Temple and Schur bounds for V₅ as an open chain of 5

All 5 sites are V⁴⁺ (s = 1/2). H = Σ J Sᵢ·Sⱼ over 4 bonds (model values, cm⁻¹):
J = 44 on 4–5
J = 40 on 1–2, 2–3, 3–4
Bound E(S), the lowest energy of total spin S, and find the ground state's spin.

Bounds are rounded outwards (lower ones down, upper ones up), and the squared elements w and the terms of Schur's sum are rounded up. Errors and differences come from the printed numbers.

With S(…) summing spins, H is H₀ = 40 S(1,3)·S₂ + 44 S₄·S₅ plus V = 40 S₃·S₄. If S(1,3), S(1,2,3) and S(4,5) have spins a, b and c, H₀ has Kambe's levels ε = −20 a(a+1) + 20 b(b+1) + 22 c(c+1) − 48. Also 40 S₃·S₄ ≥ −40×(1/2)×(1/2 + 1) = −30.

By Weyl, a sector's nth level is at least its nth ε − 30; ρ is this bound for n = 2. Its first Kambe state has ⟨H⟩ = η ≥ E, where each bond of V adds J × projection factors × the dot product of the groups it joins. V's squared elements w to other states follow from 6j symbols, and only nonzero ones are listed. Temple gives E ≥ η − Σw/(ρ − η) if η < ρ. The Schur complement gives E ≥ L if L < ρ and Σ w/(ε − 30 − L) ≤ η − L.

S = 1/2, 5 multiplets: (a, b, c) = (1, 1/2, 0) at ε = −73, (0, 1/2, 0) at −33, (1, 1/2, 1) at −29, (0, 1/2, 1) at 11, …
  η = −73 + 0 = −73, and ρ = −63.
  To (1, 1/2, 1) at −29: w = 40²×1/12 < 133.4
  To (0, 1/2, 1) at 11: w = 40²×1/16 = 100
  To (1, 3/2, 1) at 31: w = 40²×1/24 < 66.67
  Temple: E ≥ −73 − 300.07/10 ≥ −103.01.
  Schur: L = −81.38 works, as 133.4/22.38 + 100/62.38 + 66.67/82.38 ≤ 5.961 + 1.604 + 0.81 = 8.375 ≤ 8.38.

S = 3/2, 4 multiplets: (a, b, c) = (1, 1/2, 1) at ε = −29, (1, 3/2, 0) at −13, (0, 1/2, 1) at 11, (1, 3/2, 1) at 31.
  η = −29 + 40×(2/3)×(1/2)×(1/2) = −67/3, between −22.334 and −22.333, and ρ = −43.
  To (1, 3/2, 0) at −13: w = 40²×1/48 < 33.34
  To (0, 1/2, 1) at 11: w = 40²×1/48 < 33.34
  To (1, 3/2, 1) at 31: w = 40²×5/144 < 55.56
  Temple fails, as η ≥ ρ.
  Schur: L = −44.69 works, as 33.34/1.69 + 33.34/25.69 + 55.56/45.69 ≤ 19.728 + 1.298 + 1.217 = 22.243 ≤ 22.356.

Diagonalization certifies −79.492 ≤ E(1/2) ≤ −79.491. Errors from that upper end, relative to η − E ≈ −73 + 79.491 = 6.491, with Schur and Ritz keeping the lowest Kambe states exactly:
  Weyl: ≥ −103 (362%)
  Temple: ≥ −103.01 (362%)
  1 state: ≥ −81.38 (29%), ≤ −73 (100%)
  2 states: ≥ −81.63 (33%), ≤ −73.00 (100%)
  3 states: ≥ −80.33 (13%), ≤ −77.10 (37%)
  4 states: ≥ −79.566 (1.2%), ≤ −79.08 (6.3%)
Schur's bound holds at every size, but need not rise with it.
Second-order perturbation theory, −73 − 133.4/44 − 100/84 − 66.67/104 ≈ −77.86, is too high by 25% of η − E.

For other spins Weyl gives E(5/2) ≥ 1 from (1, 3/2, 1). So S = 1/2 is lowest, by between −44.69 + 79.491 = 34.801 and −22.333 + 79.492 = 57.159 cm⁻¹.